Handy–Bessis bounds for the potential −2.4x³ + 2x² − x on −1 < x < 2

A particle is held in −1 < x < 2 by hard walls, where ψ = 0. It has H = ½p² + V, with V = −2.4x³ + 2x² − x and ħ = m = 1. Bound the lowest level, E₀.

Bounds, including derived ones, are rounded outwards (lower ones down, upper ones up). Widths and widening factors come from the printed numbers.

The lowest state has no node, so μₜ = ∫xᵗψ dx are the moments of a positive measure. For a test function h, (H − E)h = R with
  R = −0.5h″ + (−2.4x³ + 2x² − x − E)h.
At E = E₀, ∫Rψ dx = −σ₋h(−1) − σ₊h(2), where σ₋ = 0.5|ψ′| at x = −1 and σ₊ = 0.5|ψ′| at x = 2. Taking h = xᵗ gives
  −2.4μₜ₊₃ + 2μₜ₊₂ − μₜ₊₁ − Eμₜ − 0.5t(t − 1)μₜ₋₂ + σ₋·(−1)ᵗ + σ₊·2ᵗ = 0
With μ₀ = 1, in terms of E, μ₁, μ₂, μ₃ and μ₄,
  σ₊ = (5E + 5μ₁ + 5Eμ₁ − 5μ₂ + 2μ₃ + 12μ₄)/15
  σ₋ = (10E + 10μ₁ − 5Eμ₁ − 25μ₂ + 34μ₃ − 12μ₄)/15
  μ₅ = (−5 + 10E + 10μ₁ + 5Eμ₁ − 15μ₂ − 5Eμ₂ + 9μ₃ + 22μ₄)/12
  μ₆ = (−25 + 110E + 20μ₁ + 115Eμ₁ − 105μ₂ − 25Eμ₂ + 9μ₃ − 30Eμ₃ + 296μ₄)/72

Their Hankel matrix must be positive, also when weighted by 2 + x − x². Where that fails, some h has R > 0 and is not negative at a wall, which the integral above forbids at E₀. At E = −3,
  h = −x⁵ + 3x³ + 4x² − 6.5x + 5.1
  h″ = −20x³ + 18x + 8
  R = 2.4x⁸ − 2x⁷ − 6.2x⁶ − 6.6x⁵ + 20.6x⁴ − 10.24x³ + 28.7x² − 33.6x + 11.3
R is positive for −1 < x < 2, with minimum 0.080 at x ≈ 1.63. As h > 0 too, the local energy E + R/h exceeds E, and E₀ > −3 (Barta).
At E = −2.6,
  h = x⁷ − 5x⁶ + 5x⁵ + 4x⁴ − 7x³ + 6.7x² − 3.2x + 3.63
  h″ = 42x⁵ − 150x⁴ + 100x³ + 48x² − 42x + 13.4
  R = −2.4x¹⁰ + 14x⁹ − 23x⁸ + 8x⁷ + 6.8x⁶ − 42.08x⁵ + 113.48x⁴ − 90.012x³ + 3.88x² + 9.05x + 2.738
R is positive for −1 < x < 2, with minimum 0.10 at x ≈ 1.59. Also h > 0, so E₀ > −2.6.
At E = −1,
  h = −x⁷ + 3x⁶ + x⁵ − 6x⁴ + x³ + 0.5x² − 5.6x + 1.4
  h″ = −42x⁵ + 90x⁴ + 20x³ − 72x² + 6x + 1
  R = 2.4x¹⁰ − 9.2x⁹ + 4.6x⁸ + 12.4x⁷ − 12.4x⁶ + 28.8x⁵ − 37.56x⁴ − 24.06x³ + 44.9x² − 10x + 0.9
R is positive for −1 < x < 2, with minimum 0.13 at x ≈ 1.14. Here h(−1) = 3.5 and h(2) = 0.2, and h changes sign at x ≈ 0.255 and just inside the wall. Kept only where h < 0, so that hR < 0, the test function is a trial state of energy below E, so E₀ < −1.
The table has the best bounds found as more moments are used, each with an exactly checked h. Diagonalization guides the search for E. The interval's width is relative to the first excitation energy, E₁ − E₀ ≈ 3.08.

moments up to | matrix size | E₀ | width | seconds
x⁴ | 3 | ≥ −13.3 | — | 0.04
x⁶ | 4 | ≥ −3.6 | — | 0.04
x⁸ | 5 | [−2.8, 0.3] | 1.0 | 0.05
x¹⁰ | 6 | [−2.45, −1.2] | 0.41 | 0.06
x¹² | 7 | [−2.12, −2.004] | 0.038 | 0.07
x¹⁴ | 8 | [−2.089, −2.025] | 0.021 | 0.07
x¹⁶ | 9 | [−2.0526, −2.0489] | 0.0012 | 0.09
x²⁰ | 11 | [−2.05065, −2.05049] | 5.2×10⁻⁵ | 0.1
x²⁴ | 13 | [−2.0505803, −2.0505774] | 9.4×10⁻⁷ | 0.2
x²⁸ | 15 | [−2.05057867, −2.05057863] | 1.3×10⁻⁸ | 0.3

With moments up to x¹²: leaving out the matrix weighted by 2 + x − x² widens the interval to [−2.45, −1.99], by a factor of 4.0.

Let E* be the lowest level for V = −1.2x³ + 2x² − x. With test functions h,
  R = −0.5h″ + (−1.2x³ + 2x² − x − E)h
  −1.2μₜ₊₃ + 2μₜ₊₂ − μₜ₊₁ − Eμₜ − 0.5t(t − 1)μₜ₋₂ + σ₋·(−1)ᵗ + σ₊·2ᵗ = 0
  σ₊ = (5E + 5μ₁ + 5Eμ₁ − 5μ₂ − 4μ₃ + 6μ₄)/15
  σ₋ = (10E + 10μ₁ − 5Eμ₁ − 25μ₂ + 22μ₃ − 6μ₄)/15
  μ₅ = (−5 + 10E + 10μ₁ + 5Eμ₁ − 15μ₂ − 5Eμ₂ − 3μ₃ + 16μ₄)/6
At E = 0.32,
  h = x⁷ − 4x⁶ + 2x⁵ + 7.4x⁴ − 13x³ − 12x² + 32.8x + 32.04
  h″ = 42x⁵ − 120x⁴ + 40x³ + 88.8x² − 78x − 24
  R = −1.2x¹⁰ + 6.8x⁹ − 11.4x⁸ − 1.2x⁷ + 29.68x⁶ − 40.64x⁵ + 7.272x⁴ + 23.312x³ − 9.28x² − 3.536x + 1.7472
R is positive for −1 < x < 2, with minimum 0.058 at x ≈ 1.49. Also h > 0, so E* > 0.32.
At E = 0.45,
  h = −x⁷ + 3.4x⁶ − 0.5x⁵ − 9x⁴ + 15x³ + 14x² − 37x − 31.5
  h″ = −42x⁵ + 102x⁴ − 10x³ − 108x² + 90x + 28
  R = 1.2x¹⁰ − 6.08x⁹ + 8.4x⁸ + 6.85x⁷ − 37.03x⁶ + 43.425x⁵ + 10.45x⁴ − 51.95x³ + 21.7x² + 3.15x + 0.175
R is positive for −1 < x < 2, with minimum 0.075 at x ≈ −0.0597. Here h(−1) = 0.4 and h(2) = 0.1, and h changes sign at x ≈ −0.972 and just inside the wall, so E* < 0.45.
Moments up to x²⁸ put E* in [0.36326074, 0.36326075], and E* − E₀ in [2.41383937, 2.41383942].